Diffusion coefficient of an exclusion process with neighbour-dependent hopping

Each site of an infinite chain is empty (0) or holds a particle (1). Strings of adjacent sites change at these rates:
0100 ⇌ 0010: 10 both ways
0101 ⇌ 0011: 2 both ways
1100 ⇌ 1010: 2 both ways
1101 ⇌ 1011: 1 both ways
In equilibrium the sites are independent, and 0, 1 have probabilities 2/3, 1/3. Particles are conserved, so there is no gap: if nothing else is conserved, hydrodynamics predicts that a wave of small wave number k relaxes at the rate Dk². Bound the Green–Kubo coefficient D.

Bounds are rounded outwards (lower ones down, upper ones up). Percentages come from the printed bounds, and the one after “at least” is rounded down.

The density is 1/3, and the particle number's variance per site is χ = 2/9. By the Varadhan–Spohn formula, Dχ is the infimum of ΣPc(d + δG)². The sum is over the forward moves, of probability P, rate c and particle displacement d, and δG is the change in any weighted count G of local patterns. G = 0 gives Dχ ≤ (8/81)(10) + (4/81)(2) + (4/81)(2) + (2/81) = 98/81, so D ≤ 49/9.

Upper bounds. Let N count a pattern, with * for any site. Scaling one count optimally removes b²/A, where b = ΣPc·d·δG and A = ΣPc·δG². For G = N(1*11) − N(11*1), the flux Pc splits by (d, δG) as (1, −1): 640/6561, (1, 0): 5762/6561, (1, 1): 1424/6561, (1, 2): 112/6561. The distinct gains from a pattern of up to 4 sites that contains no 0, alone or less its mirror image:
G | b | A | D ≤
N(1*11) | 56/729 | 400/2187 | 5.300
N(1*11) − N(11*1) | 112/729 | 2512/6561 | 5.168

Lower bounds. Take other reversible rates a, of either sign, on the same moves, such that forward minus backward rates in a window equal h(window less its last site) − h(window less its first). Then ΣPa·δG = 0 for every G, and Cauchy–Schwarz gives Dχ ≥ (ΣPad)²/Σ(Pa²/c).
With each rule padded to 4 sites, take a = 2 for 0100→0010, 1 for 0101→0011, 1 for 1100→1010, and otherwise 0. Then h = 2[*1*] − [*11] + [1*1] − [11*], where brackets test a pattern. So Dχ ≥ (8/27)²/(4/45), and D ≥ 40/9.
With each rule padded to 6 sites, take a = 18 for 001000→000100, 15 for 001001→000101, 15 for 101000→100100, 12 for 101001→100101, 6 for 001010→000110, 8 for 001011→000111, 3 for 101010→100110, 5 for 101011→100111, 6 for 011000→010100, 3 for 011001→010101, 8 for 111000→110100, 5 for 111001→110101, −1 for 011010→010110, 1 for 011011→010111, 1 for 111010→110110, 3 for 111011→110111. Then h = 18[**1**] − 3[**1*1] − 12[**11*] + 5[**111] + 3[*1**1] + 9[*1*1*] − 5[*1*11] − 12[*11**] + 5[*111*] + 3[1**1*] − 3[1*1**] − 5[11*1*] + 5[111**]. So Dχ ≥ (58/27)²/(3166/729), and D ≥ 4.781.

Optimizing over all patterns, or all such rates, within a window:
sites | independent choices of a | D ≥ | D ≤ | seconds
2 | – | – | 5.445 | <0.01
3 | – | – | 5.445 | <0.01
4 | 2 | 4.454 | 5.168 | <0.01
5 | – | – | 5.105 | 0.01
6 | 4 | 4.783 | 5.084 | 0.05
7 | – | – | 5.077 | 0.2
8 | 10 | 5.005 | 5.074 | 0.8
10 | 32 | 5.046 | – | 2

So 5.046 ≤ D ≤ 5.074, a width of 0.55% of the upper bound. The uncorrelated estimate G = 0 is too high by at least 7.3%. With the same rates at other densities (a on 8 sites, G on 7):
density | bound from G = 0 | D ≥ | D ≤
1/19 | 9.178 | 9.147 | 9.155
1/7 | 7.858 | 7.693 | 7.730
3/5 | 2.920 | 2.548 | 2.581
9/11 | 1.596 | 1.485 | 1.490